Bottom of the lowest band, from local energies, in a one-dimensional lattice with a centre of inversion

A particle in the infinite continuum has H = −∇² + V, where

V = 0.5 C₁ + 0.3 C₂ + 0.2 C₃
C₁ = cos x
C₂ = cos 3x
C₃ = cos 4x

Here x is the position times the lattice's wave number b, and energies are in units of ħ²b²/2m. Bound the least energy E₀, which is measured from V's mean.

Bounds are rounded outwards (lower ones down, upper ones up). Percentages come from the printed numbers.

Term by term V ≥ −(0.5×1 + 0.3×1 + 0.2×1) = −1, and subdividing the cell proves V ≥ v = −0.601. To improve on E₀ ≥ −0.601, write H = (∇ + ∇S)†·(∇ + ∇S) + ε, with S real and periodic. Here ε = V + ∇²S − |∇S|² is the local energy of exp(−S). The first term is nonnegative and annihilates exp(−S), so min ε ≤ E₀ ≤ max ε (Barta).

Build S from C₁, C₂ and C₃. Each symmetrized wave C below has −∇²C = tC, so its coefficient in ∇Cᵢ·∇Cⱼ is that in CᵢCⱼ times (tᵢ + tⱼ − t)/2.

wave | t | size at most
C₁ | 1 | 1
C₂ | 9 | 1
C₃ | 16 | 1
C₄ = cos 2x | 4 | 1
C₅ = cos 5x | 25 | 1
C₆ = cos 6x | 36 | 1
C₇ = cos 7x | 49 | 1
C₈ = cos 8x | 64 | 1

C₁² = 1/2 + (1/2) C₄, so |∇C₁|² = 1/2 − (1/2) C₄
C₁C₂ = (1/2) C₄ + (1/2) C₃, so ∇C₁·∇C₂ = (3/2) C₄ − (3/2) C₃
C₁C₃ = (1/2) C₂ + (1/2) C₅, so ∇C₁·∇C₃ = 2 C₂ − 2 C₅
C₂² = 1/2 + (1/2) C₆, so |∇C₂|² = 9/2 − (9/2) C₆
C₂C₃ = (1/2) C₁ + (1/2) C₇, so ∇C₂·∇C₃ = 6 C₁ − 6 C₇
C₃² = 1/2 + (1/2) C₈, so |∇C₃|² = 8 − 8 C₈

For S = s₁C₁ + s₂C₂ + s₃C₃, ε has mean −0.5 s₁² − 4.5 s₂² − 8 s₃², and its terms include C₁ times 0.5 − s₁ − 12 s₂s₃, C₂ times 0.3 − 9 s₂ − 4 s₁s₃ and C₃ times 0.2 − 16 s₃ + 3 s₁s₂.

The coefficients 0.5, 1/30 and 0.0125 would make ∇²S cancel V. Tuned for a term-by-term estimate, S = 0.49 C₁ + 0.03 C₂ + 0.015 C₃ gives
ε = −0.1259 + 0.0046 C₁ + 0.0006 C₂ + 0.0041 C₃ + 0.07595 C₄ + 0.0294 C₅ + 0.00405 C₆ + 0.0054 C₇ + 0.0018 C₈.
The waves add up to at most 0.1259 in size, so E₀ ≥ −0.252.

Tuned for the true minimum, S = 0.43 C₁ + 0.026 C₂ + 0.013 C₃ gives
ε = −0.096844 + 0.065944 C₁ + 0.04364 C₂ + 0.02554 C₃ + 0.05891 C₄ + 0.02236 C₅ + 0.003042 C₆ + 0.004056 C₇ + 0.001352 C₈.
At x = π, ε ≈ −0.144, and subdivision proves −0.145 ≤ ε ≤ 0.13 everywhere.

Since min ε is concave in S, it can be maximized numerically, and then proved by subdivision. The listed waves join S in order of their terms' sizes in the last ε above. The shortfall is measured from the upper end of −0.11988988 ≤ E₀ ≤ −0.11988987, which Ritz's method and a Schur complement give in 56 fully symmetric functions (the ground state is positive, so it has that symmetry).

waves in S | rounded coefficients of C₁, C₂, C₃ | E₀ ≥ | relative shortfall | time
C₁, C₂ and C₃ | 0.43, 0.026, 0.012 | −0.1397 | 17% | 8 ms
+ C₄, C₅ | 0.46, 0.031, 0.015 | −0.1231 | 2.7% | 23 ms
+ C₆, C₇, C₈ | 0.47, 0.032, 0.015 | −0.12031 | 0.35% | 20 ms
+ 8 more from the previous row's ε | 0.48, 0.032, 0.015 | −0.11989000 | 0.00011% | 27 ms

Add one wave to C₁, C₂ and C₃ and optimize again. C₄ with a rounded coefficient of 0.0064 gives E₀ ≥ −0.1378 (removing 9.6% of the shortfall), C₅ with 0.00050 gives −0.1354 (22%), C₆ with −0.00022 gives −0.1330 (34%) and C₇ with 9.2×10⁻⁵ gives −0.1383 (7.1%). C₈ removes little or nothing.

Second-order perturbation theory gives −0.5²×(1/2)/1 − 0.3²×(1/2)/9 − 0.2²×(1/2)/16 ≈ −0.1313, which is provably too low, by about 9.5% of |E₀|.